An electron and a repulsive charge in a hard sphere with a magnetic field

In atomic units and without spin, H = ½(p + A)² + 1/r, with A = 5(−y, x, 0), in the continuum ball r < 1, with ψ = 0 at its wall. Enclose E, the lowest level with L_z = −1 and odd parity in z. Levels are counted within that sector.

Bounds are rounded outwards (lower ones and floors down, upper ones up). Gaps come from the printed numbers.

Split off U = 12.5(x² + y²), which is at least 0 in the ball. The rest, including 5L_z, separates, and local energies bound its first levels:
level | orbital | at least
1 | 3d | 13.23
2 | 5g | 29.91
3 | 4d | 38.38

Try f = r²(1 − r)Y(2, −1), where Y(ℓ, m) are normalized spherical harmonics with Condon–Shortley signs.
  (x² + y²)Y(2, −1) = r²[(4/7)Y(2, −1) − (2√6/21)Y(4, −1)], and ⟨r²⟩ = 28/55.
With ⟨½p²⟩ = 18 and ⟨1/r⟩ = 3/2, E ≤ 18 + 1.5 − 5 + 40/11 ≤ 18.14, and the variance is 148.6. Temple's bound E ≥ ⟨H⟩ − variance/(ρ − ⟨H⟩) needs a floor ρ under level 2 but above ⟨H⟩, and 29.91 is one.

To raise it, replace U by sU, so that every level rises with s. A floor ρ for one level then stays valid at larger s. There, each negative root of (H − ρ)v = μ(H − ρ)²v in a basis gives a floor ρ + 1/μ for one of the levels below (Lehmann). With 56 polynomials, and each s chosen beforehand from their Ritz values:
s | floor used | new floors, from level 1 | seconds, given the matrices
1 | 38.38 for level 3 | 16.24, 33.21 | 0.003
With ρ = 33.21 as the floor for level 2, the single function f gives E ≥ 18.136 − 148.6/15.07 ≥ 8.2. Four orthogonal functions, each normalized, do better:
function | row of H | row of H² | coefficient
r²(1 − r)Y(2, −1) | 18.136, 7.468, −1.580, 0 | 477.519, 880.605, −100.465, −47.109 | 50
r²(1 − r)(r − 7/10)Y(2, −1) | 7.468, 48.247, −0.980, −1.212 | 880.605, 4062.468, −128.184, −220.278 | −12
r⁴(1 − r)Y(4, −1) | −1.580, −0.980, 39.382, 18.359 | −100.465, −128.184, 2454.141, 4509.125 | 3
r⁴(1 − r)(r − 11/14)Y(4, −1) | 0, −1.212, 18.359, 89.565 | −47.109, −220.278, 4509.125, 16570.172 | −1
That mixture has ⟨H⟩ ≈ 43227.289/2654 ≈ 16.288, ⟨H²⟩ ≈ 712183.559/2654 ≈ 268.343 and variance 3.04, so 16.10 ≤ E ≤ 16.29.

Lehmann's lower bound is Temple's for the best mixture. Here it and Ritz's upper bound use polynomials in r, x, y and z that vanish at the wall, and Δ ≈ 17.0 is the distance to level 2.
degree | functions | Lehmann from 29.91 | Lehmann from 33.21 | Ritz | gap/Δ | seconds, given the matrices
3 | 1 | 5 | 8.2 | 18.2 | 0.59 | 0.004
4 | 2 | 16.06 | 16.12 | 16.39 | 0.016 | 0.004
5 | 4 | 16.08 | 16.13 | 16.30 | 0.010 | 0.004
6 | 6 | 16.2377 | 16.2405 | 16.2425 | 1.2e-4 | 0.004
7 | 9 | 16.2391 | 16.2408 | 16.2422 | 8.2e-5 | 0.004
9 | 16 | 16.241783 | 16.2417899 | 16.2417942 | 2.5e-7 | 0.004

The best function has ⟨x² + y²⟩ ≈ 0.228 (f has 0.291), and its largest weights are 0.9937 on Y(2, −1), 0.0062 on Y(4, −1) and 1.1e-5 on Y(6, −1) (uncertified).

Scaling the applied field:
factor | steps in s | level 2's floor before | after | lower | upper
0.1 | 0 | 34.41 | 34.41 | 17.7666 | 17.7667
0.3 | 0 | 33.41 | 33.41 | 17.0191 | 17.0192
0.7 | 0 | 31.41 | 31.41 | 16.2488 | 16.2489
1 | 1 | 29.91 | 33.21 | 16.2417 | 16.2418
1.3 | 1 | 28.41 | 33.80 | 16.6394 | 16.6395